An acceptor in a cubic valence band under uniaxial strain

The Luttinger parameters are γ₁ = 1, γ₂ = 0.3 and γ₃ = 0.2. With spin-3/2 matrices J, in effective atomic units, H = 0.875p² − 0.3Σ_a p_a²J_a² − 0.2Σ_(a<b) p_ap_b(J_aJ_b + J_bJ_a) + 0.25J_z² − 1/r. Enclose E, the lowest level with F_z = L_z + J_z ≡ 3/2 mod 4 and even parity, in the 3D continuum.

Bounds, including intermediate ones, are rounded outwards (lower ones down, upper ones up); even an exact value may get a small safety margin. Gaps and percentages come from the printed numbers.

The bands' inverse masses are 0.4 and 1.6 along [001], and 0.6 and 1.4 along [111]. At p = 0 the states J_z = 3/2, 1/2, −1/2, −3/2 have energies 0.5625, 0.0625, 0.0625 and 0.5625, so the lowest edge is E₀ = 0.0625. The kinetic energy is ½p·Gp for a 12×12 matrix G, whose symmetric choice has eigenvalues 0.02918 (×4), 1 (×2), 1.371 (×4) and 2.2 (×2). The momenta commute, so 0.4iε_abc J_c can be added to G_ab for free, which makes them 0.4 (×6), 0.8 (×4) and 3.2 (×2).

The kinetic energy is at least 0.1995p², and the sector's lowest Coulomb level has n = 1, so E ≥ −1/(2·0.399·1²) + 0.0625 ≥ −1.1907. From above, the trial function e^(−λr) with nℓ, m, spin = 1s, 0, 3/2 has ⟨H⟩ = 0.5λ² − λ + 0.5625, and λ = 1 gives E ≤ 0.0625.

To prove E ≥ ε, show that H − ε has no negative eigenvalue. For a share t of the kinetic energy, write H − ε = [t(p² + λ²)/2 − 1/r] + W. The bracket is diagonal in the Sturmians, which are Coulomb functions with the common exponent λ and ⟨1/r⟩ = 1. Its entries are tλn − 1, with n = radial nodes + ℓ + 1, so only the first few are negative. W is a sum of squares ‖Xψ‖². Projecting each Xψ on a few Sturmians can only lower it, and leaves a finite matrix (Bazley–Fox).

Take t = 0.39, λ = 1.95 and ε = −0.679, so that W = ½p·(G − 0.39)p + diag(0.5000125, 0.0000125, 0.0000125, 0.5000125). Drop the last term, which is positive. Let c₁ to c₈ be ψ's coefficients on (nℓ, m, spin) = (1s, 0, 3/2), (2s, 0, 3/2), (3s, 0, 3/2), (3d, 2, −1/2), (3d, 1, 1/2), (3d, 0, 3/2), (3d, −1, −3/2), (3d, −2, −1/2). The bracket is nonnegative on all others, and on these it gives
  −0.2395c₁² + 0.521c₂² + 1.2815c₃² + 1.2815c₄² + 1.2815c₅² + 1.2815c₆² + 1.2815c₇² + 1.2815c₈².
Projected on n ≤ 2, the term in p·(G − t)p adds
  0.4461(c₁ − (√3/3)c₃ + 0.9465c₄ − (80√3/183)c₅ + (20√6/61)c₆ + (20√3/183)c₈)²
  + 0.09766(c₄ − 0.7201c₅ + 0.05786c₆ − 0.8183c₈)²
  + 0.3371(c₅ − 0.001339c₆ + 0.2505c₇ + 0.01893c₈)²
  + 0.01422(c₆ + 0.007951c₇ + 0.4054c₈)²
  + 0.1349(c₇ − 0.01220c₈)²
  + 0.02339(c₈)².
The sum has the diagonal 0.207, 0.521, 1.43, 1.78, 1.93, 1.58, 1.44, 1.39. Eliminating c₈ down to c₁ gives the pivots 1.39, 1.44, 1.58, 1.87, 1.65, 1.37, 0.521, 0.011. With no negative pivots, E ≥ −0.679.

Now every square is projected on n ≤ N + 1 and ℓ ≤ max ℓ + 1. The upper bound is Rayleigh–Ritz's on n ≤ N, with its own λ, and both are checked in interval arithmetic.
N | max ℓ | functions | λ | t | lower | upper | gap/binding | seconds, given λ
1 | 0 | 1 | 1.5 | 0.396 | −0.39 | 0.07 | 2.2 | 0.05
2 | 1 | 2 | 1.3 | 0.39 | −0.32 | 0.07 | 1.8 | 0.06
3 | 2 | 8 | 1.3 | 0.35 | −0.250 | −0.131 | 0.56 | 0.06
5 | 4 | 29 | 1.3 | 0.3 | −0.192 | −0.1463 | 0.21 | 0.07
7 | 5 | 59 | 1 | 0.39 | −0.171 | −0.1494 | 0.10 | 0.08
10 | 6 | 156 | 1 | 0.39 | −0.1583 | −0.1504 | 0.037 | 0.1
14 | 7 | 268 | 1 | 0.39 | −0.1538 | −0.1507 | 0.015 | 0.2
20 | 8 | 640 | 1 | 0.39 | −0.1519 | −0.1507 | 0.0056 | 1
The binding energy obeys 0.2132 ≤ E₀ − E ≤ 0.2144, and relative gaps use its lower end. The earlier lower bounds fall short of the best upper one by 488% (G's least eigenvalue) and 248% (the worked projection).

Keeping only the lowest angular momenta, at N = 14 and the same λ, with t searched afresh:
max ℓ | its weight in ψ at N = 20 (uncertified) | lower | upper
0 | 0.7156 | −0.30 | 0.07
2 | 0.2795 | −0.1576 | −0.1460
4 | 0.0045 | −0.1538 | −0.1502

The best Ritz function's moments (uncertified), with the first trial's in brackets, are ⟨1/r⟩ ≈ 1.16 (1.00), ⟨r⟩ ≈ 1.51 (1.50), ⟨p²⟩ ≈ 2.08 (1.00), ⟨J_z⟩ ≈ 1.03 (1.50) and ⟨J_z²⟩ ≈ 1.71 (2.25).

Other levels, bounded the same way:
sector | level | lower | upper | level − E ≥ | ≤
F_z ≡ 1/2 mod 4, even | 1 | −0.55479 | −0.55445 | −0.40409 | −0.40255
F_z ≡ 3/2 mod 4, odd | 1 | −0.10467 | −0.10466 | 0.04603 | 0.04724
F_z ≡ 1/2 mod 4, odd | 1 | −0.10876 | −0.10875 | 0.04194 | 0.04315

Varying the coefficient of J_z²:
coefficient of J_z² | E₀ | binding at least | at most
0 | 0 | 0.64389 | 0.64423
0.125 | 0.03125 | 0.41781 | 0.41857
0.25 | 0.0625 | 0.2132 | 0.2144
0.5 | 0.125 | 0.07501 | 0.07520
1 | 0.25 | 0.07114 | 0.07117